Handy–Bessis bounds for the potential −5/r + 0.25r³ + 2r⁴ (four dimensions, ℓ = 3)

A particle in four dimensions has H = ½p² + V(r), with V = −5/r + 0.25r³ + 2r⁴ and ħ = m = 1. Its angular momentum is ℓ = 3. Bound the lowest level of this sector, E₀.

Bounds, including derived ones, are rounded outwards (lower ones down, upper ones up). Widths come from the printed numbers.

The reduced radial function u obeys −0.5u″ + Uu = Eu, with U = 7.875r⁻² − 5r⁻¹ + 0.25r³ + 2r⁴, and vanishes at the origin like r^(9/2). The lowest state has no node, so μₜ = ∫rᵗ Gu dr, with G = r^(9/2), are the moments of a positive measure. For a test function Gh, (H − E)Gh = GR with
  R = −0.5h″ − 4.5r⁻¹h′ + (2r⁴ + 0.25r³ − 5r⁻¹ − E)h.
At E = E₀, ∫GRu dr = 0. Taking h = rᵗ gives
  2μₜ₊₄ + 0.25μₜ₊₃ − Eμₜ − 5μₜ₋₁ − 0.5t(t + 8)μₜ₋₂ = 0
With μ₀ = 1, in terms of E, μ₁, μ₋₁, μ₂ and μ₃,
  μ₄ = 0.5E + 2.5μ₋₁ − 0.125μ₃
  μ₅ = (160 − 4E + 32Eμ₁ + 124μ₋₁ + μ₃)/64
  μ₆ = (2400 + 4E + 1280μ₁ − 32Eμ₁ − 124μ₋₁ + 256Eμ₂ − μ₃)/512
  μ₇ = (−2400 − 4E + 32512μ₁ + 32Eμ₁ + 124μ₋₁ + 10240μ₂ − 256Eμ₂ + μ₃ + 2048Eμ₃)/4096

Their Hankel matrix must be positive, also when weighted by r⁻¹. For instance,
  μ₂μ₄ − μ₃² = 0.5Eμ₂ − 0.125μ₂μ₃ + 2.5μ₂μ₋₁ − μ₃² ≥ 0
  μ₃μ₅ − μ₄² = (−4E² + 40μ₃ + Eμ₃ − 40Eμ₋₁ + 8Eμ₁μ₃ + 41μ₃μ₋₁ − 100μ₋₁²)/16 ≥ 0
Where that fails, some h has R > 0, which the integral above forbids at E₀. At E = 8.7,
  h = r⁴ − 7.7r³ + 22.4r² − 29.19r + 14.396
  h′ = 4r³ − 23.1r² + 44.8r − 29.19
  h″ = 12r² − 46.2r + 44.8
  R = 2r⁸ − 15.15r⁷ + 42.875r⁶ − 52.78r⁵ + 12.7945r⁴ + 65.589r³ − 180.38r² + 269.003r − 203.2952 + 59.375r⁻¹
R is positive for r > 0, with minimum 0.031 at r ≈ 0.991. As h > 0 too, the local energy E + R/h exceeds E, and E₀ > 8.7 (Barta).
At E = 9.5,
  h = r⁶ − 9.3r⁵ + 34r⁴ − 59.3r³ + 43.86r² + 0.23r − 11.88
  h′ = 6r⁵ − 46.5r⁴ + 136r³ − 177.9r² + 87.72r + 0.23
  h″ = 30r⁴ − 186r³ + 408r² − 355.8r + 87.72
  R = 2r¹⁰ − 18.35r⁹ + 65.675r⁸ − 110.1r⁷ + 63.395r⁶ + 94.775r⁵ − 342.2025r⁴ + 692.63r³ − 936.17r² + 756.965r − 326.89 + 58.365r⁻¹
R is positive for r > 0, with minimum 0.0049 at r ≈ 1.21. Here h changes sign at r ≈ 1.77. Kept only where h < 0, so that hR < 0, the test function is a trial state of energy below E, so E₀ < 9.5.
The table has the best bounds found as more moments are used, each with an exactly checked h. Diagonalization guides the search for E. The interval's width is relative to the first excitation energy in this sector, E₁ − E₀ ≈ 8.72.

moments up to | matrix size | E₀ | width | seconds
r⁴ | 3 | none | — | 0.02
r⁶ | 4 | ≥ 4.0 | — | 0.03
r⁸ | 5 | [8.86, 16.3] | 0.85 | 0.05
r¹⁰ | 6 | [8.88, 9.41] | 0.061 | 0.05
r¹² | 7 | [9.221, 9.33] | 0.013 | 0.06
r¹⁴ | 8 | [9.249, 9.267] | 0.0021 | 0.07
r¹⁶ | 9 | [9.2561, 9.2591] | 3.4×10⁻⁴ | 0.09
r²⁰ | 11 | [9.25781, 9.257891] | 9.3×10⁻⁶ | 0.1
r²⁴ | 13 | [9.2578674, 9.25787027] | 3.3×10⁻⁷ | 0.2
r²⁸ | 15 | [9.25786974, 9.25786984] | 1.1×10⁻⁸ | 0.3

With moments up to r¹⁰: without the matrix weighted by r⁻¹, only E₀ ≥ 7.7 is found. Any positive factor may multiply both the measure and the test function, which changes the recursion. With moments up to r¹⁰, and factors scaled to the diagonalized state's size:

factor | E₀ | width
exp(−2r) | [9.20, 9.53] | 0.038
exp(−5r) | [9.11, 9.39] | 0.032
exp(−10r) | [8.92, 10.1] | 0.14
exp(−r²) | [9.248, 9.285] | 0.0042
exp(−2r²) | [9.2568, 9.270] | 0.0015
exp(−5r²) | [−122.9, 11.1] | 15

With the factor exp(−2r²),
  R = −0.5h″ + (4r − 4.5r⁻¹)h′ + (2r⁴ + 0.25r³ − 8r² + 20 − 5r⁻¹ − E)h
  2μₜ₊₄ + 0.25μₜ₊₃ − 8μₜ₊₂ + [4(t + 5) − E]μₜ − 5μₜ₋₁ − 0.5t(t + 8)μₜ₋₂ = 0
At E = 9.16,
  h = r⁴ − 6.4r³ + 13r² − 10.5r + 7.2
  h′ = 4r³ − 19.2r² + 26r − 10.5
  h″ = 12r² − 38.4r + 26
  R = 2r⁸ − 12.55r⁷ + 16.4r⁶ + 33.45r⁵ − 65.385r⁴ − 65.376r³ + 195.32r² − 115.22r + 0.548 + 11.25r⁻¹
R is positive for r > 0, with minimum 0.042 at r ≈ 1.33. Also h > 0, so E₀ > 9.16.
At E = 9.28,
  h = r⁴ + 5r³ − 20r² + 19.95r − 22.4
  h′ = 4r³ + 15r² − 40r + 19.95
  h″ = 12r² + 30r − 40
  R = 2r⁸ + 10.25r⁷ − 46.75r⁶ − 5.1r⁵ + 146.9075r⁴ − 56.6r³ − 244.2r² + 311.164r − 139.878 + 22.225r⁻¹
R is positive for r > 0, with minimum 0.018 at r ≈ 0.993. Here h changes sign at r ≈ 2.17, so E₀ < 9.28.

moments up to | E₀ with this factor | width | seconds
r⁴ | none | — | 0.02
r⁶ | [7.8, 9.8] | 0.23 | 0.03
r⁸ | [9.18, 9.277] | 0.011 | 0.04
r¹⁰ | [9.2568, 9.270] | 0.0015 | 0.05
r¹² | [9.2568, 9.25818] | 1.6×10⁻⁴ | 0.06
r¹⁴ | [9.25779, 9.25793] | 1.6×10⁻⁵ | 0.07
r¹⁶ | [9.2578662, 9.257883] | 1.9×10⁻⁶ | 0.1
r²⁰ | [9.25786978, 9.25786999] | 2.4×10⁻⁸ | 0.2

Together, these bounds put E₀ in [9.25786978, 9.25786984]. E₀ is concave in the coefficient of r⁴ in V, with slope ⟨r⁴⟩. The same method gives E₀ ≥ 8.8872602 at 1.8 and E₀ ≥ 9.6069986 at 2.2. The chords to E₀ ≤ 9.25786984 at 2 put ⟨r⁴⟩ in [1.74, 1.86], and diagonalization gives 1.80.

Perturbation theory about the Coulomb potential −22.5/r, whose lowest state is r^(9/2) exp(−5r), multiplies that state by 1 + h₁ + h₂ + …, with
  h₁ = (350000r − 33858r² − 20520r³ − 12825r⁴ − 7200r⁵)/90000
Its partial sums, of the terms as rounded, compare with the best bounds on E₀ as follows.

order | energy term | sum | (sum − nearer bound)/(E₁ − E₀)
0 and 1 | 48179/4500 ≈ 10.71 | 10.71 | 0.17
2 | ≈ −3.57 | 7.14 | −0.24
3 | ≈ 15.88 | 23.02 | 1.6
4 | ≈ −235.77 | −212.75 | −25

Let E* be the lowest level for ℓ = 4. With test functions r^(11/2) exp(−2r²) h,
  R = −0.5h″ + (4r − 5.5r⁻¹)h′ + (2r⁴ + 0.25r³ − 8r² + 24 − 5r⁻¹ − E)h
  2μₜ₊₄ + 0.25μₜ₊₃ − 8μₜ₊₂ + [4(t + 6) − E]μₜ − 5μₜ₋₁ − 0.5t(t + 10)μₜ₋₂ = 0
  μ₄ = −12 + 0.5E + 2.5μ₋₁ + 4μ₂ − 0.125μ₃
  μ₅ = (256 − 4E − 896μ₁ + 32Eμ₁ + 156μ₋₁ − 32μ₂ + 257μ₃)/64
  μ₆ = (−21760 + 1028E + 2176μ₁ − 32Eμ₁ + 4964μ₋₁ + 32μ₂ + 256Eμ₂ − 513μ₃)/512
At E = 13.22,
  h = r⁴ − 6r³ + 12r² − 10r + 5.4
  h′ = 4r³ − 18r² + 24r − 10
  h″ = 12r² − 36r + 24
  R = 2r⁸ − 11.75r⁷ + 14.5r⁶ + 31r⁵ − 60.92r⁴ − 60.33r³ + 184.16r² − 90.8r − 35.788 + 28r⁻¹
R is positive for r > 0, with minimum 0.028 at r ≈ 1.41. Also h > 0, so E* > 13.22.
At E = 13.8,
  h = r² − 2.2r − 0.3
  h′ = 2r − 2.2
  h″ = 2
  R = 2r⁶ − 4.15r⁵ − 9.15r⁴ + 17.525r³ + 20.6r² − 36.24r − 4.06 + 13.6r⁻¹
R is positive for r > 0, with minimum 0.099 at r ≈ 1.04. Here h changes sign at r ≈ 2.33, so E* < 13.8.
Moments up to r²⁰ put E* in [13.31744921, 13.31744944], and E* − E₀ in [4.05957937, 4.05957966].